Certifying the spin gap of a C₁₂H₁₂ dication with one pentagon in the Hubbard model

The neutral parent is C₁₂H₁₂, with the SMILES [CH2]C(=CC=C)C([CH2])=C1C=CC=C1. Its 12 carbons, numbered in that order, have one π orbital each, and the 12 bonds are 1–2–3–4–5, 6–7, 8–9–10–11–12, 2–6, 6–8 and 8–12. The Hamiltonian is H = −t Σ hᵢⱼ + U Σ nᵢ↑nᵢ↓, where hᵢⱼ = Σσ (c†ᵢσ cⱼσ + h.c.) hops along a bond. Here t = 1 and U = 4, so energies are in units of t.

For 10 π electrons in this finite lattice model, E(S) is the lowest energy with total spin S. Which spin lies lowest, and by how much?

Bounds are rounded outwards (lower ones down, upper ones up). Gaps and ratios come from the rounded numbers.

The Hückel levels are −2.281, −1.863, −1.352, −0.864, −0.618, −0.402, 0, 0.677, 1.195, 1.618, 1.687 and 2.204, so 10 free electrons close a shell below a gap of 0.216. Atom by atom, the frontier orbitals are (0, 0, 0, 0, 0, 0, 0, 0, 0.60, 0.37, −0.37, −0.60) at −0.618 and (0.19, 0.08, 0.09, −0.04, −0.10, −0.24, −0.60, 0.43, 0.21, −0.35, −0.35, 0.21) at −0.402. The table has the first four of the six possible spins.

S | multiplets | free electrons | E(S) ≤ (Lanczos vector)
0 | 169,884 | −13.96 | −8.493
1 | 283,140 | −13.74 | −8.599
2 | 141,570 | −12.88 | −8.309
3 | 30,030 | −10.85 | −7.357

The trial states suggest Δ = E(0) − E(1) ≈ 0.106, but a positive lower bound on Δ needs a lower bound on E(0) above −8.599. We minimize ⟨H⟩ over moments for which ⟨A†B⟩ is a positive semidefinite matrix, and verify the dual solution in interval arithmetic. The sector enters as ⟨A†Z⟩ = 0 for Z = Σnᵢ − 10 and the total Sᶻ − S and S⁺, which annihilate a multiplet's top state. Moments are averaged over the symmetry (9↔12, 10↔11). Rung 0 draws A and B from 1, cᵢσ, nᵢ, nᵢ↑nᵢ↓, cᵢ↑cᵢ↓ and the spins Sᵢ, and each later rung adds a family, all together with adjoints, spin-rotated images and i ↔ j.

rung | added | moments | seconds | E(0) ≥ | E(1) ≥ | Δ ≥ | Δ ≤
0 | – | 354 and 648 | 0.8 | −13.925 | −13.742 | −5.326 | 5.249
1 | nᵢ↓cᵢ↑ on the 12 atoms | 496 and 932 | 1.2 | −10.145 | −9.980 | −1.546 | 1.487
2 | Sᶻᵢcⱼ↑ + S⁻ᵢcⱼ↓ on the 12 bonds | 985 and 1944 | 6.3 | −9.253 | −9.159 | −0.654 | 0.666
3 | Sᶻᵢcₖ↑ + S⁻ᵢcₖ↓ on the 15 pairs i, k two bonds apart | 1957 and 4088 | 42 | −9.091 | −9.024 | −0.492 | 0.531

No rung proves Δ > 0: the last leaves 0.598 between the bounds on E(0), which is 5.6 times the expected gap. The differences of each rung's two lower bounds, −0.165, −0.094 and −0.067 from rung 1 on, are only estimates, and rungs 1, 2 and 3 have the sign opposite to the trial states'.

Fixing Sᶻ = 0 alone could never prove this order, since the triplet has such a component too. At rung 2 the bound with no condition on the spin is −9.253, against −9.253 for S = 0.

Some uncertified moments at rung 3, beside the symmetry-averaged trial states', are:

moment | S = 0, optimum | S = 0, trial | S = 1, optimum | S = 1, trial
⟨Sᶻ₁⟩ | 0.000 | 0.000 | 0.113 | −0.024
⟨Sᶻ₂⟩ | 0.000 | 0.000 | 0.004 | 0.009
⟨Sᶻ₃⟩ | 0.000 | 0.000 | 0.037 | −0.0004
⟨Sᶻ₄⟩ | 0.000 | 0.000 | 0.001 | −0.002
⟨Sᶻ₅⟩ | 0.000 | 0.000 | 0.077 | 0.006
⟨Sᶻ₆⟩ | 0.000 | 0.000 | −0.014 | −0.062
⟨Sᶻ₇⟩ | 0.000 | 0.000 | 0.184 | 0.217
⟨Sᶻ₈⟩ | 0.000 | 0.000 | 0.065 | 0.114
⟨h₁₂⟩ | 1.115 | 1.175 | 1.079 | 1.145
⟨h₂₃⟩ | 0.946 | 0.958 | 0.947 | 0.965
⟨h₂₆⟩ | 0.744 | 0.647 | 0.761 | 0.661
⟨h₃₄⟩ | 1.051 | 1.016 | 1.053 | 1.010
⟨h₄₅⟩ | 1.202 | 1.248 | 1.176 | 1.245
⟨h₆₇⟩ | 1.098 | 1.182 | 1.080 | 1.137
⟨h₆₈⟩ | 0.897 | 0.935 | 0.894 | 0.867
⟨h₈₉⟩ | 0.846 | 0.756 | 0.844 | 0.849
electrons per orbital at −0.864 | 1.566 | 1.568 | 1.526 | 1.633
electrons per orbital at −0.618 | 1.136 | 1.439 | 1.083 | 0.992
electrons per orbital at −0.402 | 0.912 | 0.587 | 0.900 | 0.987
electrons per orbital at 0.000 | 0.381 | 0.207 | 0.491 | 0.227

For other values of U the first rungs give these lower bounds on Δ.

U | E(1) ≤ | E(0) ≤ | difference | rung 1 | rung 2
1 | −11.957 | −11.983 | −0.026 | −0.409 | −0.193
2 | −10.541 | −10.475 | 0.066 | −0.820 | −0.356
8 | −6.733 | −6.623 | 0.110 | −2.246 | −0.917
16 | −5.497 | −5.406 | 0.091 | −2.637 | −1.050